The transverse-field Ising model on a polyhedron of 8 triangles and 6 quadrilaterals, at Γ = 1

With Pauli matrices on 12 sites, H = C − Γ Σ Xᵢ and C = Σ J ZᵢZⱼ over 24 bonds:
J = 2 on 1–3, 1–5, 3–4, 4–5, 7–8, 7–12, 8–10, 10–12
J = 1 on 1–2, 2–3, 2–5, 2–10, 3–6, 3–9, 4–6, 5–6, 5–11, 6–7, 7–9, 7–11, 8–9, 9–10, 10–11, 11–12
Bound the lowest energy E₀.

Bounds are rounded outwards (lower ones down, upper ones up), and the values g(b) are rounded down before they are summed. Errors come from the printed bounds.

C is least, −24, in 2 configurations, such as {3,5,7,10} down, which frustrates 1–2, 4–6, 8–9, 11–12. So −24 − 12×1 = −36 ≤ E₀ ≤ −24. Give each site half of its bonds' energy, of size at most ½Σ|J|. Xᵢ anticommutes with that, so E₀ ≥ −4×√(1² + 2²) − 4×√(1² + 2.5²) − 4×√(1² + 3.5²) ≥ −34.275. That ignores frustration. Sharing out only 0.4C, and bounding the rest by C's minimum, E₀ ≥ −0.6×24 − 4×√(1² + 0.8²) − 4×√(1² + 1²) − 4×√(1² + 1.4²) ≥ −32.062.

No off-diagonal element is positive, so E₀ ≥ min Hψ/ψ over configurations, for any ψ > 0 (Barta). Take ψ = r^(C/2) with r = 0.748. If flipping site i raises C by 2bᵢ, then Hψ/ψ = Σ g(bᵢ) with g(b) = −b/2 − 0.748ᵇ, which is at least −3.632 at b = 7, −2.735 at 5, −2.314 at 4, −1.919 at 3, −1.56 at 2, −1.248 at 1, −1 at 0, −0.837 at −1, −0.788 at −2, −0.89 at −3, −1.195 at −4, −1.771 at −5, −4.133 at −7. The worst configuration at 8 of the 25 values of C:
C | configurations | down spins of the worst | Hψ/ψ
−24 | 2 | {3,5,7,10} | 4g(7) + 4g(3) + 4g(2) ≥ −28.444
−20 | 8 | {2,3,5,7,10} | g(7) + 4g(5) + 3g(3) + 3g(2) + g(−2) ≥ −25.797
−18 | 8 | {1,3,5,7,10} | 2g(7) + g(4) + 5g(3) + 3g(2) + g(−3) ≥ −24.743
−6 | 344 | {3,5,6,7} | 4g(5) + g(3) + 3g(0) + 2g(−1) + g(−2) + g(−7) ≥ −22.454
2 | 488 | {1,3,4,5,7} | g(7) + g(4) + g(2) + 2g(0) + 4g(−1) + 2g(−3) + g(−7) ≥ −18.767
4 | 420 | {3,5} | 2g(7) + 2g(3) + 2g(0) + 2g(−2) + 2g(−5) + 2g(−7) ≥ −26.486
10 | 136 | {1,3,5} | 3g(3) + g(2) + g(0) + 2g(−2) + g(−3) + 2g(−5) + 2g(−7) ≥ −22.591
32 | 2 | {} | 4g(−4) + 4g(−5) + 4g(−7) ≥ −28.396
The other 17 values of C give at least −25.101, so Barta's bound is E₀ ≥ −28.444.

The eigenvector certifies −25.89509 ≤ E₀ ≤ −25.89508. It has mean X ≈ 0.31, and weight ≈ 0.71 on the 2 minima of C. Optimized Barta and Rayleigh bounds, with sizes counted after symmetry, and errors from that upper end relative to the 1.89508 that it gains below −24:
  log ψ ∝ C (1 parameter): −28.435 (134%) and −25.375 (27%)
  a weight per bond (4 parameters): −26.516 (33%) and −25.583 (16%)
  + ZᵢZⱼ at distance 2 (12 parameters): −26.076 (9.5%) and −25.814 (4.3%)
  + all ZᵢZⱼ (15 parameters): −26.044 (7.9%) and −25.836 (3.1%)
  + any function of each bᵢ (23 parameters, 0.2 s): −25.910 (0.79%) and −25.8860 (0.48%)
Minimizing ⟨H⟩ subject only to ⟨O†O⟩ ≥ 0 needs no enumeration. It gives −26.181 (15%; 48 moments) with O spanned by 1 and single Paulis, −26.181 (15%; 112 moments) with bond ZZ too and −25.9017 (0.35%; 787 moments, 2 s) with all bond strings.

The two simple lower bounds at other fields, each retuned, with wC shared out among the sites and the rest bounded by C's minimum:
Γ | w | anticommutation ≥ | r | Barta ≥ | E₀ ≤
0.25 | 0.1 | −26.02 | 0.6 | −24.61 | −24.12
3 | 1 | −48.49 | 0.869 | −45.43 | −40.19
10 | 1 | −124.41 | 0.953 | −123.51 | −121.16